Low levels of a sum of two powers, bounded by tangent power laws

In the continuum in three dimensions, H = −∇² + V(r) (ħ = 1, mass ½), with V(r) = √r − 15/√r. A level (n,ℓ) has n radial nodes and angular momentum ℓ. Bound (0,0), (0,1), (1,1), (0,3), (1,2), (0,4), (2,1), (1,3) and (3,0), with errors relative to each level's kinetic energy.

Bounds are rounded outwards (lower ones down, upper ones up). Errors and gaps come from the printed numbers.

Here V′ = 0.5(15/r + 1)/√r is positive, and V″ = −0.25(45 + r)/r^(5/2). If V is a convex function of h(r), each tangent c + a h lies below V and bounds every level from below, by min–max. Concavity gives upper bounds. Any contact radius t is valid. The tables round the best t, and give the tangent's a and c, the level in the potential a h, and the bound that results. Errors are measured from the middle of the node count's intervals, in the last table.

For h = −1/r, rV″ + 2V′ = 0.75(5/r + 1)/√r is positive, so V is convex in h. Then a = 0.5√t (15 + t) and c = 1.5(t − 5)/√t. The Coulomb levels give E ≥ c − 0.25a²/N², with N = n + ℓ + 1. This is best where t³V′ = 0.5t^(3/2) (15 + t) equals 2N².
level | N | t | a | c | level of a h | lower | error
(0,0) | 1 | 0.41 | 4.9336 | −10.753 | −6.085 | −16.84 | 25%
(0,1) | 2 | 1 | 8.000 | −6.000 | −4.000 | −10.00 | 13%
(1,1) | 3 | 1.67 | 10.771 | −3.865 | −3.223 | −7.09 | 28%
(0,3) | 4 | 2.4 | 13.478 | −2.517 | −2.838 | −5.36 | 7.2%
(1,2) | 4 | 2.4 | 13.478 | −2.517 | −2.838 | −5.36 | 22%
(0,4) | 5 | 3.1 | 15.934 | −1.619 | −2.539 | −4.16 | 6.0%
(2,1) | 4 | 2.4 | 13.478 | −2.517 | −2.838 | −5.36 | 37%
(1,3) | 5 | 3.1 | 15.934 | −1.619 | −2.539 | −4.16 | 18%
(3,0) | 4 | 2.4 | 13.478 | −2.517 | −2.838 | −5.36 | 53%

For h = r², rV″ − V′ = −0.75(25/r + 1)/√r is negative, so V is concave in h. Then a = 0.25(15 + t)/t^(5/2) and c = 0.75(t − 25)/√t. The oscillator gives E ≤ c + M√a, with M = 4n + 2ℓ + 3. This is best where t³V′ = 0.5t^(3/2) (15 + t) equals 0.5M².
level | M | t | a | c | level of a h | upper | error
(0,0) | 3 | 0.69 | 9.918 | −21.949 | 9.448 | −12.50 | 52%
(0,1) | 5 | 1.33 | 2.001 | −15.393 | 7.073 | −8.32 | 30%
(1,1) | 9 | 2.8 | 0.3392 | −9.950 | 5.242 | −4.70 | 50%
(0,3) | 9 | 2.8 | 0.3392 | −9.950 | 5.242 | −4.70 | 16%
(1,2) | 11 | 3.5 | 0.20181 | −8.619 | 4.942 | −3.67 | 40%
(0,4) | 11 | 3.5 | 0.20181 | −8.619 | 4.942 | −3.67 | 13%
(2,1) | 13 | 4.3 | 0.12584 | −7.487 | 4.612 | −2.87 | 56%
(1,3) | 13 | 4.3 | 0.12584 | −7.487 | 4.612 | −2.87 | 33%
(3,0) | 15 | 5 | 0.08944 | −6.708 | 4.486 | −2.22 | 66%

For h = −1/√r, rV″ + 3V′/2 = 0.5/√r is positive, so V is convex in h. Then a = 15 + t and c = 2√t. By scaling, E ≥ c + ε a^(4/3), where ε is a node-count bound for −∇² − 1/√r.
level | ε | t | a | c | level of a h | lower | error
(0,0) | −0.43805 | 0.47 | 15.4700 | 1.3711 | −16.8854 | −15.515 | 1.1%
(0,1) | −0.28662 | 1.08 | 16.0800 | 2.0785 | −11.6329 | −9.555 | 1.3%
(1,1) | −0.20981 | 1.94 | 16.94 | 2.786 | −9.128 | −6.35 | 3.9%
(0,3) | −0.18401 | 2.5 | 17.500 | 3.1623 | −8.3604 | −5.199 | 1.4%
(1,2) | −0.17682 | 2.7 | 17.70 | 3.28634 | −8.15635 | −4.88 | 4.2%
(0,4) | −0.15918 | 3.2 | 18.200 | 3.5777 | −7.6205 | −4.043 | 1.4%
(2,1) | −0.16942 | 2.9 | 17.90 | 3.406 | −7.933 | −4.53 | 6.0%
(1,3) | −0.15424 | 3.4 | 18.400 | 3.6878 | −7.4924 | −3.805 | 3.9%
(3,0) | −0.16171 | 3.1 | 18.10 | 3.521 | −7.685 | −4.17 | 7.7%

For h = √r, rV″ + V′/2 = −7.5/r^(3/2) is negative, so V is concave in h. Then a = 15/t + 1 and c = −30/√t. By scaling, E ≤ c + ε a^(4/5), where ε is a node-count bound for −∇² + √r.
level | ε | t | a | c | level of a h | upper | error
(0,0) | 1.8334 | 0.57 | 27.316 | −39.736 | 25.846 | −13.89 | 28%
(0,1) | 2.3005 | 1.19 | 13.605 | −27.501 | 18.569 | −8.93 | 15%
(1,1) | 2.8544 | 2.3 | 7.5217 | −19.781 | 14.341 | −5.44 | 26%
(0,3) | 2.9545 | 2.6 | 6.7692 | −18.605 | 13.643 | −4.96 | 7.2%
(1,2) | 3.1204 | 3.1 | 5.8387 | −17.039 | 12.802 | −4.23 | 20%
(0,4) | 3.2124 | 3.3 | 5.5455 | −16.514 | 12.647 | −3.86 | 5.8%
(2,1) | 3.2859 | 3.6 | 5.1667 | −15.811 | 12.224 | −3.58 | 29%
(1,3) | 3.3576 | 3.8 | 4.9474 | −15.390 | 12.065 | −3.32 | 15%
(3,0) | 3.4522 | 4.1 | 4.6585 | −14.816 | 11.822 | −2.99 | 37%

A validated node count gives the true levels. They are shown with the gap between the best bounds above, the uncertified kinetic energy and mean radius, and the local power 1 + rV″/V′ there:
level | E between | envelope gap | ⟨T⟩ | ⟨r⟩ | power
(0,0) | −15.4541 and −15.4540 | 29% | 5.65 | 0.597 | −0.46
(0,1) | −9.5056 and −9.5055 | 16% | 3.89 | 1.22 | −0.42
(1,1) | −6.231 and −6.230 | 30% | 3.08 | 2.37 | −0.36
(0,3) | −5.1601 and −5.1600 | 8.6% | 2.79 | 2.64 | −0.35
(1,2) | −4.766 and −4.765 | 24% | 2.74 | 3.12 | −0.33
(0,4) | −4.0079 and −4.0078 | 7.2% | 2.55 | 3.38 | −0.32
(2,1) | −4.369 and −4.368 | 35% | 2.69 | 3.59 | −0.31
(1,3) | −3.7074 and −3.7073 | 19% | 2.52 | 3.89 | −0.29
(3,0) | −3.967 and −3.966 | 45% | 2.63 | 4.04 | −0.29

Of the eight steps between these levels in order of energy, the envelopes prove (0,0) < (0,1), (0,1) < (1,1), (1,1) < (0,3) and (0,3) < (1,2). Convexity in −1/r itself (Baumgartner–Grosse–Martin) puts (1,2) above (0,3), (2,1) above (1,2), (1,3) above (0,4) and (3,0) above (2,1), in fact by 0.39, 0.40, 0.30 and 0.40. Concavity in r² puts (1,1) below (0,3), (1,2) below (0,4) and (2,1) below (1,3), in fact by 1.1, 0.76 and 0.66.